Foreseeing from small pieces where a 2-RDM bound needs help: the valence electrons of hydrogen sulfide

Hydrogen sulfide (H₂S, SMILES S). Bond lengths in Å: S–H2, S–H3 1.33. We keep 8 electrons in 7 localized RHF/6-31G* orbitals, and freeze the other 10. Filled in the mean field: 1 = σ(S–H2), 2 = σ(S–H3), 3 = sp(S), 4 = p(S). Empty: 5 = σ*(S–H2), 6 = σ*(S–H3), 7 = outer p(S). Outer orbitals lie beyond the valence shells.

H = Σ h_pq E_pq + ½ Σ (pq|rs)(E_pq E_rs − δ_qr E_ps), where E_pq = a_p†a_q + b_p†b_q, and a and b annihilate up and down electrons. Our bounds are for this finite model, defined by these rounded integrals, with h_pq = h_qp, (pq|rs) = (qp|rs) = (rs|pq) and all others zero. Repulsion integrals under 15 were replaced by their mean field. All energies are in millihartree.
h11 = −3547, h22 = −3547, h33 = −3487, h44 = −3186, h55 = −2740, h66 = −2740, h77 = −2161, h12 = −156, h13 = −212, h15 = −343, h16 = −89, h23 = −212, h25 = −89, h26 = −343, h35 = −76, h36 = −76, h47 = 597, h56 = 66
(11|11) = 635, (11|22) = 361, (11|33) = 366, (11|44) = 393, (11|55) = 547, (11|66) = 353, (11|77) = 327, (22|22) = 635, (22|33) = 366, (22|44) = 393, (22|55) = 353, (22|66) = 547, (22|77) = 327, (33|33) = 574, (33|44) = 449, (33|55) = 384, (33|66) = 384, (33|77) = 366, (44|44) = 462, (44|55) = 379, (44|66) = 379, (44|77) = 374, (55|55) = 527, (55|66) = 344, (55|77) = 319, (66|66) = 527, (66|77) = 319, (77|77) = 329
(13|13) = 19, (14|14) = 26, (15|15) = 133, (16|16) = 15, (23|23) = 19, (24|24) = 26, (25|25) = 15, (26|26) = 133, (34|34) = 78, (35|35) = 45, (36|36) = 45, (37|37) = 24, (45|45) = 20, (46|46) = 20, (47|47) = 68, (56|56) = 15
(11|12) = 19, (11|13) = 32, (11|15) = −44, (11|16) = 17, (11|25) = 29, (11|26) = 61, (11|35) = 65, (11|47) = −79, (22|12) = 19, (22|15) = 61, (22|16) = 29, (22|23) = 32, (22|25) = 17, (22|26) = −44, (22|36) = 65, (22|47) = −79, (33|15) = 86, (33|26) = 86, (33|35) = −21, (33|36) = −21, (33|47) = −106, (33|56) = −26, (44|13) = 19, (44|15) = 69, (44|23) = 19, (44|26) = 69, (44|47) = −100, (55|15) = −55, (55|25) = 18, (55|26) = 59, (55|35) = 40, (55|47) = −76, (66|15) = 59, (66|16) = 18, (66|26) = −55, (66|36) = 40, (66|47) = −76, (77|15) = 48, (77|26) = 48, (77|47) = −63
(13|15) = 17, (13|35) = 24, (13|36) = −15, (14|34) = 22, (14|45) = 19, (14|57) = −15, (15|26) = 23, (15|47) = −37, (23|26) = 17, (23|35) = −15, (23|36) = 24, (24|34) = 22, (24|46) = 19, (24|67) = −15, (26|47) = −37, (34|37) = −32, (34|45) = 16, (34|46) = 16, (34|57) = −18, (34|67) = −18, (35|36) = −20

We want to raise a lower bound on the energy E of the lowest singlet. In a large molecule, trying every condition would be too slow. Can small pieces of it, as in the method of increments, tell us which to add? The variational 2-RDM (two-electron reduced density matrix) lower bound, or bootstrap, is a semidefinite program. Its unknowns are the one- and two-body moments (expectation values), and it minimizes ⟨H⟩ under conditions that the true state meets. The moments that it finds, the minimizer, need not be those of any state. They can be taken real, and averaged over spin rotations and the changes of orbitals' signs that leave H unchanged. We start with the sum rules ⟨N⟩ = 8, ⟨E_pq N⟩ = 8⟨E_pq⟩ and ⟨S²⟩ = 0, and with ⟨O†O⟩ ≥ 0 for every O that removes two electrons (the P condition), adds two (Q) or moves one (G). At each step we try several further conditions, and keep the cheapest that gains at least three quarters as much as the best.

For orbital 1, say, α1 = a1†a1, β1 = b1†b1, α1′ = 1 − α1, n1 = E11, m1 = 2 − n1, S1 is its spin, and z1 and s1 project on zero and single occupation. A configuration lists the number of electrons in each orbital. The upper bound comes from a truncated configuration-interaction (CI) trial state, here multireference CISD (up to two electrons moved from 2222000, 0222200 or 2022020), at −16292.299. Its main configurations, with their weights rounded down, are 2222000 97.1%, 0222200 0.88%, 2022020 0.88%, 2220002 0.23%, 1221101 0.17%, 2121011 0.17%. We build several such states with the help of full CI, which is affordable here, and pick one with a small error. Full CI also guides the search, by showing how much is left to gain. Numbers are computed in floating point unless they are called proved. Proved bounds are rounded outwards. Unproved energies and gains can be off by 1 in their last digit, as we round them so that they add up. Working uses the printed numbers, an expectation value given without working uses the unrounded moments, and a 0 may be a small number rounded.

We group each empty orbital with the filled one with which it has the largest exchange integral (pq|pq), which gives {1,5}, {2,6}, {3} and {4,7}. A piece is a few of these groups, with the other orbitals frozen at their mean-field occupations. P, Q and G are exact for two electrons or two holes, so the error starts with pairs of groups. We compare them with the lowest singlet of each such piece that has two to four empty orbitals.
piece | filled orbitals | largest integral that excites both | gap
{1,2,5,6} | σ(S–H2) and σ(S–H3) | (15|26) = 23 | 0.432
{1,4,5,7} | σ(S–H2) and p(S) | (15|47) = −37 | 0.325
{2,4,6,7} | σ(S–H3) and p(S) | (26|47) = −37 | 0.325
If these errors simply added, the whole bound's would be 1.082.

Step 1. P, Q and G give −16294.671, which leaves a gap of 2.372. We show a few of the moments, rounded, in units of 10⁻⁴. We mostly pick ones that differ a lot from the trial state's, or that a test below depends on.
moment | meaning | trial state | minimizer
z4 | p(S) empty | 29 | 40
m1n6 | holes in σ(S–H2) times electrons in σ*(S–H3) | 15 | 90
n5n6 | electrons in σ*(S–H2) times electrons in σ*(S–H3) | 16 | 107
S4·S6 | spin correlation of p(S) and σ*(S–H3) | 1 | 9
S4·S7 | spin correlation of p(S) and outer p(S) | −27 | −26
E74² | a pair from p(S) to outer p(S) | −972 | −1072
E71E54 | electrons from σ(S–H2) to outer p(S) and from p(S) to σ*(S–H2) | −366 | −250
Against the trial state, the minimizer changes the terms of H that move no electrons by +4.66. Among the others, it saves most on moving a pair from p(S) to outer p(S) (−0.68), then two electrons from σ(S–H2) and p(S) to σ*(S–H2) and outer p(S) (−0.52), then two electrons from σ(S–H3) and p(S) to σ*(S–H3) and outer p(S) (−0.52).
With K = n5 + n6 + n7 electrons excited, ⟨K(K − 1)⟩/⟨K⟩ would be 1 for double excitations alone. It is 1.03 in the trial state and 1.77 in the minimizer, whose excitations come in larger bunches.

To find the numbered tests, we scan thousands of simple inequalities at the minimizer, and pick a few that it breaks, favouring short ones with a large estimated gain.

(1) The spin of outer p(S) can couple to p(S) only while that holds one electron, and S4·S7 is −¾ in a singlet and ¼ in a triplet. So S4·S7 ≥ −¾ s4.
⟨¾ s4 + S4·S7⟩ = ¾(30) + (−26) = −3.5, which is impossible. The trial state gives 0.2.

(2) W = 3 S4·S7 − S4·S6 vanishes unless p(S) has an unpaired electron. If only orbital 7 has one too, W ≥ −9/4, and if only 6 has, W ≥ −¼. If both have, W is ½ in the quartet and −½ ± ½√13 in the doublets. So, rounding down, W ≥ −(19/8) s4.
⟨(19/8) s4 + 3 S4·S7 − S4·S6⟩ = (19/8)(30) + 3(−26) − 9 = −15.75, which is impossible. The trial state gives 4.

Erdahl's T1 condition is ⟨O†O + OO†⟩ ≥ 0 for any sum O of products of three annihilators. The three-body terms cancel. T2 is like T1, but for products of a creator followed by two annihilators. Braces limit O to some orbitals. Doublet or quartet limits O to that spin. We can ask that a few orbitals have a positive reduced density matrix, with only the electron numbers and spins that the other orbitals can complete. Its higher moments are new unknowns, shared with any other condition on those orbitals.
A condition's cost is its number of Lagrange multipliers: one for an equation or inequality, and r(r + 1)/2 for each spin block with r rows, which makes 3724 for P, Q and G. Its gain is the rise in the bound when we add it and solve again. Its gain in its piece is defined in the same way, for the piece made of its own orbitals, with the conditions kept so far that lie there.
condition | cost | gain in its piece | gain
T1 on {2,4,6,7} | 220 | 0.291 | 0.077
quartet T2 on {1,2,5,6} | 300 | 0.421 | 0.234
quartet T2 on {1,4,5,7} | 300 | 0.291 | 0.228
density matrix of {1,2,5,6} | 902 | 0.432 | 0.774
density matrix of {1,4,5,7} | 902 | 0.325 | 0.332
density matrix of {2,4,6,7} | 902 | 0.325 | 0.332
We keep the density matrix of {1,2,5,6}, and the gap falls to 1.598.

Step 2.
moment | meaning | trial state | minimizer
z4 | p(S) empty | 29 | 39
m3m4 | holes in sp(S) times holes in p(S) | 0 | 42
n5n7 | electrons in σ*(S–H2) times electrons in outer p(S) | 20 | 93
n6n7 | electrons in σ*(S–H3) times electrons in outer p(S) | 20 | 93
E74² | a pair from p(S) to outer p(S) | −972 | −1054
⟨K(K − 1)⟩/⟨K⟩ is 1.56, against 1.03 in the trial state.

The negative eigenvalues of the whole T1 matrix, over spin orbitals, add up to −593 in those units, with most weight on products of the orbitals 456 (8%), 147 (7%), 247 (7%) and 127 (6%). Those of T2 add up to −2907, led by 7†56 (3%), 5†47 (3%), 6†47 (3%) and 5†27 (2%).

(3) This tests the amplitude for moving a pair from sp(S) to p(S) with the T2 operators u = a3†a4a7 and v = b4†b3a7, writing (u,v) for ⟨u†v + vu†⟩.
(u,u) = ⟨α3′α4α7 + α3α4′α7′⟩ = ⟨α4′ − α3′α4′ + α3′α7 − α4′α7⟩ = 53 − 10 + 11 − 51 = 3
(v,v) = ⟨β3β4′α7 + β3′β4α7′⟩ = ⟨β3′ − β3′β4′ − β3′α7 + β4′α7⟩ = 35 − 10 − 11 + 35 = 49
(u,v) = ⟨a4†b4†b3a3⟩ = 21
For O = 3u − v, (O,O) = 9(3) + 49 − 6(21) = −50, which is impossible. The trial state gives 20.6.

(4) W = S4·S7 − S4·S6 vanishes unless p(S) has an unpaired electron. If only orbital 7 has one too, W ≥ −¾, and if only 6 has, W ≥ −¼. If both have, W is 0 in the quartet and ±½√3 in the doublets. So, rounding down, W ≥ −⅞ s4.
⟨⅞ s4 + S4·S7 − S4·S6⟩ = ⅞(29) + (−25) − 9 ≈ −8.6, which is impossible. The trial state gives 3.6.

T2′ extends T2 by letting each of its two squares add its own single annihilators, on any of the same orbitals, to O.
condition | cost | gain in its piece | gain
quartet T2 on {1,2,5,6} | 300 | 0.000 | 0.000
quartet T2 on {2,4,6,7} | 300 | 0.291 | 0.151
T1 on {1,3,4,5,7} | 875 | 0.357 | 0.290
density matrix of {1,4,5,7} | 902 | 0.325 | 0.216
density matrix of {2,4,6,7} | 902 | 0.325 | 0.216
quartet T2 on {1,3,4,5,7} | 1275 | 0.384 | 0.344
T2′ on {1,4,5,7} | 2928 | 0.325 | 0.171
The last addition has cut the gain of quartet T2 on {1,2,5,6} from 0.234 to 0.000. We keep T1 on {1,3,4,5,7}, and the gap falls to 1.308.

Step 3.
moment | meaning | trial state | minimizer
z4 | p(S) empty | 29 | 36
m4n6 | holes in p(S) times electrons in σ*(S–H3) | 29 | 105
n6n7 | electrons in σ*(S–H3) times electrons in outer p(S) | 20 | 111
S2·S4 | spin correlation of σ(S–H3) and p(S) | −1 | −11
E74² | a pair from p(S) to outer p(S) | −972 | −1036
⟨K(K − 1)⟩/⟨K⟩ is 1.46, against 1.03 in the trial state.

(5) The spin of p(S) can't pair fully with σ(S–H3) and outer p(S) at once. They have spin j ≤ 1, and its product with a spin ½ is at least −(j + 1)/2. So S4·(S2 + S7) ≥ −s4.
⟨s4 + S2·S4 + S4·S7⟩ = 33 + (−11) + (−27) = −5, which is impossible. The trial state gives 8.

From here on, if no candidate gains much, we also try T2′ on one or two pieces of three groups, which we pick by an estimate on the whole molecule.
condition | cost | gain in its piece | gain
T1 on {1,4,5,7} | 220 | 0.291 | 0.000
quartet T2 on {1,2,5,6} | 300 | 0.000 | 0.000
density matrix of {2,4,6,7} | 902 | 0.325 | 0.216
quartet T2 on {1,2,3,5,6} | 1275 | 0.137 | 0.269
quartet T2 on {1,3,4,5,7} | 1275 | 0.035 | 0.127
We keep the density matrix of {2,4,6,7}, and the gap falls to 1.092.

Step 4.
moment | meaning | trial state | minimizer
m3m4 | holes in sp(S) times holes in p(S) | 0 | 31
m3n7 | holes in sp(S) times electrons in outer p(S) | 5 | 37
m4n7 | holes in p(S) times electrons in outer p(S) | 131 | 152
E74² | a pair from p(S) to outer p(S) | −972 | −1020
E62E74 | electrons from σ(S–H3) to σ*(S–H3) and from p(S) to outer p(S) | 836 | 885
Against the trial state, the minimizer changes the terms of H that move no electrons by +2.90. Among the others, it saves most on moving two electrons from σ(S–H3) and p(S) to σ*(S–H3) and outer p(S) (−0.36), then a pair from p(S) to outer p(S) (−0.33), then a pair from σ(S–H2) to σ*(S–H2) (−0.30).
⟨K(K − 1)⟩/⟨K⟩ is 1.28, against 1.03 in the trial state.

The negative eigenvalues of T1 add up to −195, led by 357 (9%), 367 (9%), 467 (6%) and 347 (5%). Those of T2 add up to −1036, led by 4†36 (3%), 4†35 (3%), 3†47 (3%) and 4†47 (3%).

(6) This tests the amplitude for moving a pair from sp(S) to p(S) with the T2 operators u = b3†a4a7, v = b4†a3a7 and w = b4†a4a6.
(u,u) = ⟨β3′α4α7 + β3α4′α7′⟩ = ⟨α4′ − β3′α4′ + β3′α7 − α4′α7⟩ = 52 − 8 + 9 − 47 = 6
(v,v) = ⟨α3β4′α7 + α3′β4α7′⟩ = ⟨α3′ − α3′β4′ − α3′α7 + β4′α7⟩ = 33 − 8 − 9 + 29 = 45
(w,w) = ⟨α4β4′α6 + α4′β4α6′⟩ = ⟨α4′ − α4′β4′ − α4′α6 + β4′α6⟩ = 52 − 33 − 14 + 15 = 20
(u,v) = ⟨−a4†b4†b3a3⟩ = −17
(u,w) = ⟨−a7†b4†b3a6⟩ = −5
(v,w) = ⟨a3†a7†a6a4⟩ = −2
For O = 5u + 2v + w, (O,O) = 25(6) + 4(45) + 20 + 20(−17) + 10(−5) + 4(−2) = −48, which is impossible. The trial state gives 80.

condition | cost | gain in its piece | gain
T1 on {1,4,5,7} | 220 | 0.291 | 0.000
quartet T2 on {1,2,5,6} | 300 | 0.000 | 0.000
T1 on {1,2,3,5,6} | 875 | 0.115 | 0.077
quartet T2 on {1,2,3,5,6} | 1275 | 0.137 | 0.216
T2′ on {2,4,6,7} | 2928 | 0.000 | 0.000
T2′ on {2,3,4,6,7} | 10455 | 0.045 | 0.152
T2′ on {1,2,4,5,6,7} | 30201 | 0.275 | 0.244
We keep quartet T2 on {1,2,3,5,6}, and the gap falls to 0.876.

Step 5. The unit is now 10⁻⁵.
moment | meaning | trial state | minimizer
z4 | p(S) empty | 287 | 333
m3m4 | holes in sp(S) times holes in p(S) | 2 | 274
m3n7 | holes in sp(S) times electrons in outer p(S) | 52 | 314
E43E76 | electrons from sp(S) to p(S) and from σ*(S–H3) to outer p(S) | −10 | 144
E62E74 | electrons from σ(S–H3) to σ*(S–H3) and from p(S) to outer p(S) | 8359 | 8812
⟨K(K − 1)⟩/⟨K⟩ is 1.24, against 1.03 in the trial state.

(7) This tests the amplitude for moving two electrons from sp(S) and σ*(S–H3) to p(S) and outer p(S) with the T2 operators u = b4†a4a7, v = b1†a1a7 and w = b4†a3a6.
(u,u) = ⟨α4β4′α7 + α4′β4α7′⟩ = ⟨α4′ − α4′β4′ − α4′α7 + β4′α7⟩ = 2
(v,v) = ⟨α1β1′α7 + α1′β1α7′⟩ = ⟨α1′ − α1′β1′ − α1′α7 + β1′α7⟩ = 197
(w,w) = ⟨α3β4′α6 + α3′β4α6′⟩ = ⟨α3′ − α3′β4′ − α3′α6 + β4′α6⟩ = 227
(u,v) = ⟨−a1†b4†b1a4⟩ = −33
(u,w) = ⟨a4†a7†a6a3⟩ = 38
(v,w) = 0
For O = 8u + v − w, (O,O) = 64(2) + 197 + 227 + 16(−33) − 16(38) − 2(0) = −584, which is impossible. The trial state gives 327.

condition | cost | gain in its piece | gain
quartet T2 on {2,4,6,7} | 300 | 0.000 | 0.000
T1 on {1,2,3,5,6} | 875 | 0.019 | 0.006
T2′ on {1,4,5,7} | 2928 | 0.325 | 0.026
quartet T2 on {1,2,4,5,6,7} | 4095 | 0.152 | 0.060
T2′ on {2,3,4,6,7} | 10455 | 0.045 | 0.106
T2′ on {1,2,4,5,6,7} | 30201 | 0.275 | 0.248
We keep T2′ on {1,2,4,5,6,7}, and the gap falls to 0.628.

In one more step we solve with 7 conditions, but the one that we would keep narrows the gap by only 6%. We stop without it.

At two of the five steps, a condition with the largest gain in its piece also gained most in the whole. These five additions cost 34155. Leaving out each addition in turn would lose 0.061, 0.009, 0.001, 0.220 and 0.248. For comparison, P, Q and G would leave 0.804 with all of T1 at a cost of 6958, or 0.155 with all of T2′ at a cost of 74781.

For the conditions that we kept, the Lagrange multipliers write H as a constant plus terms with nonnegative expectation values (a sum-of-squares certificate, too long to print). Rounding them and the trial state, checking in exact arithmetic and rounding the result outwards proves −16292.928 ≤ E ≤ −16292.299.
Evaluating the certificate in the trial state shows where the remaining gap is, rounded so as to add up: 0.026 in P, 0.064 in Q, 0.245 in G, 0.021 in the density matrix of {1,2,5,6}, 0.022 in T1 on {1,3,4,5,7}, 0.004 in the density matrix of {2,4,6,7}, 0.074 in quartet T2 on {1,2,3,5,6} and 0.172 in T2′ on {1,2,4,5,6,7}. Full CI gives −16292.408, so 0.109 of the gap is the trial state's own error.